Quantum bond vibrations in the dication of triphenylmethyl, C₁₉H₁₅²⁺

In a Su–Schrieffer–Heeger model without Coulomb terms, 17 π electrons in all, each of spin ½, move on 19 carbon atoms, bonded along 1–2–3–4–5–6–7–8–9–10–11–12–13–8, 1–6, 7–14–15–16–17–18–19–14. The one-electron matrix h has −t on each of the 21 bonds, and each t is the coordinate of its own untruncated oscillator, with the potential (t − 1)²/κ and the quantum ω. In units of an unstrained bond's hopping, κ = 1 and ω = 0.1. Enclose the ground energy E, counted from the free oscillators' zero-point energy.

Bounds are rounded outwards (lower ones down, upper ones up), and both terms of a bond's energy are rounded so as to lower it. The tables' gaps come from the printed numbers.

At t = 1, det(x + h) = x(x − 1)⁵(x + 1)⁵(x − 2)²(x + 2)²(x⁴ − 8x² + 13). The occupied Hückel levels are −2.394, −2.000, −2.000, −1.506, −1.000, −1.000, −1.000, −1.000, −1.000, the last singly, which give −24.800. A Lewis structure that doubles 2–3, 4–5, 6–7, 8–13, 9–10, 11–12, 14–19, 15–16, at t = 2, gives E ≤ −8·3 = −24.

At any geometry the electrons' energy is at least −tr|X| − 2μ, with X = h − μ, and tr|X| ≤ tr(A + XA⁻¹X)/2 for every matrix A > 0. That is quadratic in the t's, so H lies above a set of softened harmonic oscillators. For μ = 0 and a diagonal A, each atom adds −A/2. A bond gains −ct², with c the mean of 1/A on its two atoms, and its ground energy is −c/(1 − κc) + (ω/2)(√(1 − κc) − 1).
A = 2.5, as in McClelland's bound, gives E ≥ −19·1.25 − 21(0.6667 + 0.0113) = −37.988. Better, take A = 2.4 on the 15 atoms with two bonds and 2.8 on the four atoms with three bonds:
twelve bonds of type 2–2: c = 5/12, 1 − κc = 7/12, energy −0.7143 − 0.0119
six bonds of type 2–3: c = 65/168, 1 − κc = 103/168, energy −0.6311 − 0.0109
three bonds of type 3–3: c = 5/14, 1 − κc = 9/14, energy −0.5556 − 0.01
So E ≥ −(15·2.4 + 4·2.8)/2 − 12·0.7262 − 6·0.642 − 3·0.5656 = −37.8632.

From above, relaxing the bonds to t = 1 + κp, with p the bond order, moves the levels to −3.68, −3.26, −3.19, −2.36, −1.77, −1.71, −1.71, −1.54, −1.44, at an elastic cost of 7.548. From the unrounded levels, that determinant gives E ≤ −32.332, and mixing in states with one phonon and one electron–hole pair gives E ≤ −32.444 (50 ms). The tables give upper minus lower bound relative to the upper bound's gain over Hückel, here 7.644. The choice A = |X|, with μ at the Fermi level, makes the inequality exact at one geometry, but here μ lies on the half-filled level, so |X| is singular. The first two rows are worked above, and the last bound is a separate certificate with a full matrix A.
A | E ≥ | gap
a number | −37.988 | 73%
by number of bonds | −37.8632 | 71%
optimized (30 ms) | −33.285 | 11%

The optimized A leaves frequencies of 0.25 to 0.75 times ω. Against the determinant it loses 0.953, 45% of that in the potential's minimum and 55% in zero-point energy, while the phonon admixture gains 0.112. Uncertified:
bonds | relaxed t | mean t in the lower bound
1–2, 4–5 | 1.77 | 1.66
1–6, 5–6 | 1.44 | 1.54
2–3, 3–4 | 1.52 | 1.61
6–7, 7–8, 7–14 | 1.47 | 1.46
8–9, 8–13, 14–15, 14–19 | 1.55 | 1.54
9–10, 12–13, 15–16, 18–19 | 1.71 | 1.66
10–11, 11–12, 16–17, 17–18 | 1.62 | 1.61

one change | range of relaxed t | E ≥, optimized A | E ≤ | gap
ω = 0.03 | as above | −32.892 | −32.370 | 6.9%
ω = 0.3 | as above | −34.180 | −32.609 | 20%
ω = 0.5 | as above | −34.933 | −32.741 | 28%
ω = 1 | as above | −36.590 | −32.999 | 44%
κ = 0.1 | 1.05 to 1.07 | −25.796 | −25.572 | 29%
κ = 0.2 | 1.09 to 1.15 | −26.663 | −26.340 | 21%
κ = 0.3 | 1.14 to 1.23 | −27.510 | −27.106 | 18%
κ = 1.2 | 1.51 to 1.91 | −34.924 | −33.966 | 10%
κ = 1.5 | 1.62 to 2.14 | −37.392 | −36.248 | 10%